Pairing of 18 active electrons in Hückel levels of a truncated icosahedron: quasi-spin bounds

Above a frozen core, the model keeps five levels (h_u, t_1u, t_1g, h_g, t_2u) at ε = 0, 0.76, 1, 1.92, 2.06 (in model units), with room for Ω = 5, 3, 3, 5, 3 time-reversed pairs. All 18 electrons are paired (seniority 0). With p_j pairs in level j, and S₊ = Σ S_j₊ creating a pair in any state,
H = 1.52 p₂ + 2 p₃ + 3.84 p₄ + 4.12 p₅ − G S₊S₋, G = 0.3.
Bound the lowest energy E in this sector.

Bounds are rounded outwards (lower ones down, upper ones up), and the terms that go into them to the safe side. Gaps come from the printed numbers, unless stated otherwise.

The levels are quasi-spins 5/2, 3/2, 3/2, 5/2, 3/2, with S_j₊S_j₋ = p_j(Ω_j − p_j + 1). The Fermi sea p = (5, 3, 1, 0, 0) gives E ≤ 6.56 − 0.3·(5·1 + 3·1 + 1·3) = 3.26. The total quasi-spin is ≤ 19/2, so its Casimir gives S₊S₋ ≤ 9·11 = 99 and E ≥ 6.56 − 0.3·99 = −23.14. The state φ that attains 99 fills each level to 9/19, and has energy (9/19)·42.12 − 29.7 ≤ −9.74.

Pair vibrations (RPA). Close the lowest three levels, with eleven pairs and energy 10.56. Let b = S_j₋/√Ω_j above and S_j₊/√Ω_j below. Then b†b is at most the number of excitations and [b, b†] ≤ 1, so Bogoliubov's sum of squares for true bosons, if stable, still bounds H from below. Give the bosons the coupling 0.062, and bound the other 0.238 of G by the Casimir. The modes solve
5/z + 3/(z − 1.52) + 3/(z − 2) + 5/(3.84 − z) + 3/(4.12 − z) = 1/0.062.
At z = 2.549 the left side is at most 1.962 + 2.916 + 5.465 + 3.873 + 1.910 < 1/0.062, so this chemical potential is stable, and the roots below that are ≤ 0.277, 1.679 and 2.549. Their shifts from the closed levels give the zero-point energy, and the two missing pairs count at the chemical potential, so E ≥ 10.56 − 2·2.549 − (0.277 − 0) − (1.679 − 1.52) − (2.549 − 2) − 0.238·99 ≥ −19.09.

Schur complement. The state φ draws 9 of 19 places without replacement, so its energy variance is (9·10/18)·[143.5824/19 − (42.12/19)²] ≤ 13.213. Orthogonal to φ the quasi-spin is ≤ 17/2, so S₊S₋ ≤ 8·10 and H ≥ 6.56 − 0.3·80 = −17.44. With φ's energy rounded down, the lower root of (−9.749 − E)(−17.44 − E) = 13.213 gives E ≥ −18.89.

Barta. No off-diagonal element of H is positive, so E is at least the least local energy Hψ/ψ of any ψ > 0. With the amplitude Π x_j^p_j on each placement of the 9 pairs, Hψ/ψ = Σ 2ε_j p_j − G[9 + (Σ p_j/x_j)(Σ (Ω_j − p_j) x_j)]. For x = 1, 0.758, 0.683, 0.517, 0.51, the five lowest of the 282 fillings p and the highest are
(5, 3, 1, 0, 0): 6.56 − 0.3·(9 + 10.422·5.481) ≥ −13.28
(5, 1, 3, 0, 0): 7.52 − 0.3·(9 + 10.712·5.631) ≥ −13.28
(5, 2, 2, 0, 0): 7.04 − 0.3·(9 + 10.567·5.556) ≥ −13.28
(0, 0, 3, 5, 1): 29.32 − 0.3·(9 + 16.025·8.294) ≥ −13.26
(0, 0, 1, 5, 3): 33.56 − 0.3·(9 + 17.0177·8.64) ≥ −13.25
(4, 0, 0, 2, 3): 20.04 − 0.3·(9 + 13.751·6.874) ≥ −11.02
So E ≥ −13.28.

Two-level pieces. Write H as a sum of four pieces, each with one step of the spectrum and a share of G, so that E is at least the sum of their minima. With q pairs above level k, a piece is tridiagonal in q, for two quasi-spins that Perron–Frobenius makes maximal.
k | piece | quasi-spins | q | lowest ≥
1 | 1.52 q − 0.105 S₊S₋ | 5/2, 7 | 4 to 9 | −1.416
2 | 0.48 q − 0.039 S₊S₋ | 4, 11/2 | 1 to 9 | −1.741
3 | 1.84 q − 0.144 S₊S₋ | 11/2, 4 | 0 to 8 | −8.777
4 | 0.28 q − 0.012 S₊S₋ | 8, 3/2 | 0 to 3 | −0.973
Piece 1 has diagonal (0.935, 1.51, 2.505, 3.92, 5.755, 8.01) and off-diagonal −0.105·(√250, √432, √504, √448, √270). Shifted by 1.416, its pivots are 2.35, 1.75, 1.21, 0.725, 0.357, 1.1 > 0.
Piece 4 has diagonal (−0.864, −0.62, −0.328, 0.012) and off-diagonal −0.012·(√216, √288, √210). Shifted by 0.973, its pivots are 0.109, 0.0676, 0.0319, 0.037 > 0.
Summing all four, E ≥ −12.91.

The projected BCS state (S₁₊ + 0.76 S₂₊ + 0.7 S₃₊ + 0.5 S₄₊ + 0.48 S₅₊)⁹|0⟩/9! has a squared norm of about 165, the t⁹ coefficient of (1 + t)⁵ (1 + 0.5776 t)³ (1 + 0.49 t)³ (1 + 0.25 t)⁵ (1 + 0.2304 t)³. It has ⟨p⟩ ≈ 3.37, 1.61, 1.48, 1.62, 0.915 and, from unrounded values, Σ 2ε_j⟨p_j⟩ ≤ 15.39551 and ⟨S₊S₋⟩ ≥ 91.46697, so E ≤ 15.39551 − 0.3·91.46697 ≤ −12.0445. Barta's least and greatest local energies Hψ/ψ for a converged ψ > 0 (282 components, 20 ms) give −12.0472 ≤ E ≤ −12.0471, with ⟨p⟩ ≈ 3.37, 1.62, 1.48, 1.62, 0.911. That upper bound is a gain of 15.3071 on the sea, of which this projected state misses 0.017%.

The column G = 0.3 gives the gap from each lower bound above to −12.0471, as a share of that gain. The other two use their own gains, and retuned, unrounded bounds.
method | G = 0.075 | G = 0.3 | G = 1.2 | time
Casimir | 723% | 72% | 14% | <1 ms
bosons | 217% | 46% | 9.4% | 0.1 s
Schur | 672% | 45% | 0.71% | <1 ms
Barta | 122% | 8.1% | 0.38% | 20 ms
two-level pieces | 136% | 5.6% | 0.24% | 60 ms